Freezing one spin at a time: a lower bound for a nine-site piece of the square lattice in the Hubbard model

The sites, with one orbital each, lie on a square grid:

 1   2       3   4
 5   6   7   8
     9

The nine nearest-neighbour bonds are 1–2, 3–4, 5–6–7–8, 1–5, 2–6, 3–8 and 6–9. The Hamiltonian is H = −t Σ hᵢⱼ + U Σ nᵢ↑nᵢ↓, where hᵢⱼ = Σσ (c†ᵢσ cⱼσ + h.c.) hops along a bond. Here t = 1 and U = 6, so energies are in units of t.

We bound E₀, the lowest energy of this finite lattice model with four electrons, from below using only 9×9 matrices.

Bounds are rounded outwards (lower ones down, upper ones up), unless marked “about”. Gaps and percentages come from the printed numbers.

The one-electron levels are ±2.337, ±1.593, ±0.907, ±0.419 and 0, so four free electrons close a shell below a gap of 0.686. Minimizing the one-body part and the interaction separately gives about −7.86. From above, the best determinant found, which breaks spin symmetry with |n↑ − n↓| up to 0.47, gives −5.659 and a Lanczos vector of spin 0 over 1296 determinants gives E₀ ≤ −6.437, a correlation energy of 0.778.

Every multiplet has a state with two electrons of each spin. Write H = H↑ + H↓, where H↑ has the up spins' one-body terms and half of the interaction. The down electrons don't move in H↑ (a Falicov–Kimball model), so its minimum is found by freezing them on two sites, raising those by 3, and filling the lowest two levels. H↓ has the same minimum. There are 36 patterns, in 29 symmetry classes, and all were bounded in interval arithmetic in <0.01 s. These are the lowest eight and the highest two. A bond is cut if just one of its ends holds a frozen electron.

frozen on | equivalent patterns | bonds cut | moving electrons there | energy ≥
{4, 9} | 1 | 2 | 0.02 | −3.7161
{7, 9} | 1 | 3 | 0.04 | −3.5948
{1, 9} | 1 | 3 | 0.05 | −3.5931
{1, 4} | 1 | 3 | 0.05 | −3.5614
{3, 4} | 1 | 1 | 0.02 | −3.5501
{2, 9} | 2 | 3 | 0.06 | −3.5442
{1, 2} | 2 | 2 | 0.04 | −3.5170
{2, 4} | 2 | 3 | 0.06 | −3.5145
{6, 8} | 1 | 6 | 0.14 | −2.8998
{1, 6} | 1 | 6 | 0.22 | −2.8801

With {4, 9} frozen, the filled levels are −2.251 and −1.465, and the next is −0.591. Before rounding, the filled levels add up to the table's first energy, so E₀ ≥ 2×(−3.7161) = −7.4322. That closes 30% of the distance from −7.86 to the upper bound and leaves 128% of the correlation energy.

Nothing yet makes the frozen and the moving electrons share one density, as the two spins do at Sᶻ = 0 in any multiplet. Adding Σ wᵢ(nᵢ↑ − nᵢ↓) to H↑ and subtracting it from H↓ leaves H unchanged, and keeps the halves mirror images. A moving electron now pays wᵢ and a frozen one −wᵢ. The table gives mean densities per spin and site for the pattern above, each rounded on its own, and tuned values of w, with w₁ = 0.

equivalent sites | frozen | moving | trial state | w
1 | 0 | 0.23 | 0.22 | 0
2, 5 | 0 | 0.23 | 0.21 | 0.15
3 | 0 | 0.26 | 0.28 | 0.12
4 | 1 | 0.01 | 0.20 | −0.03
6 | 0 | 0.33 | 0.28 | 0.37
7 | 0 | 0.28 | 0.23 | 0.02
8 | 0 | 0.42 | 0.28 | 0.23
9 | 1 | 0.01 | 0.09 | −0.13

lowest patterns now | bonds cut | filled levels' sum ≥ | Σw over the pattern | energy ≥
{3, 8} | 2 | −3.0160 | 0.35 | −3.3660
{1, 2} | 2 | −3.2157 | 0.15 | −3.3657
{3, 4} | 1 | −3.2757 | 0.09 | −3.3657
{2, 8} | 4 | −2.9854 | 0.38 | −3.3654
{7, 8} | 2 | −3.1118 | 0.25 | −3.3618
{2, 5} | 4 | −3.0614 | 0.3 | −3.3614

So E₀ ≥ 2×(−3.3660) = −6.7320, and the gap shrinks by 70%, to 38% of the correlation energy. For other U and electron numbers N the same steps give:

U | N | a lowest pattern at w = 0 | bonds cut | E₀ ≥ | with tuned w | E₀ ≤ (determinant)
−4 | 4 | {3, 6} | 6 | −12.236 | −11.758 | −10.931
0.5 | 4 | {4, 9} | 2 | −7.774 | −7.631 | −7.599
2 | 4 | {4, 9} | 2 | −7.610 | −7.161 | −6.841
4 | 4 | {4, 9} | 2 | −7.496 | −6.869 | −6.091
8 | 4 | {4, 9} | 2 | −7.392 | −6.656 | −5.447
16 | 4 | {4, 9} | 2 | −7.314 | −6.537 | −5.256
6 | 2 | {4} | 1 | −4.672 | −4.197 | −3.939
6 | 6 | {2, 4, 9} | 4 | −7.941 | −7.231 | −5.351
6 | 8 | {2, 5, 7, 9} | 7 | −6.176 | −5.651 | −3.855
6 | 10 | {1, 3, 4, 6, 8} | 7 | −0.176 | 0.349 | 2.145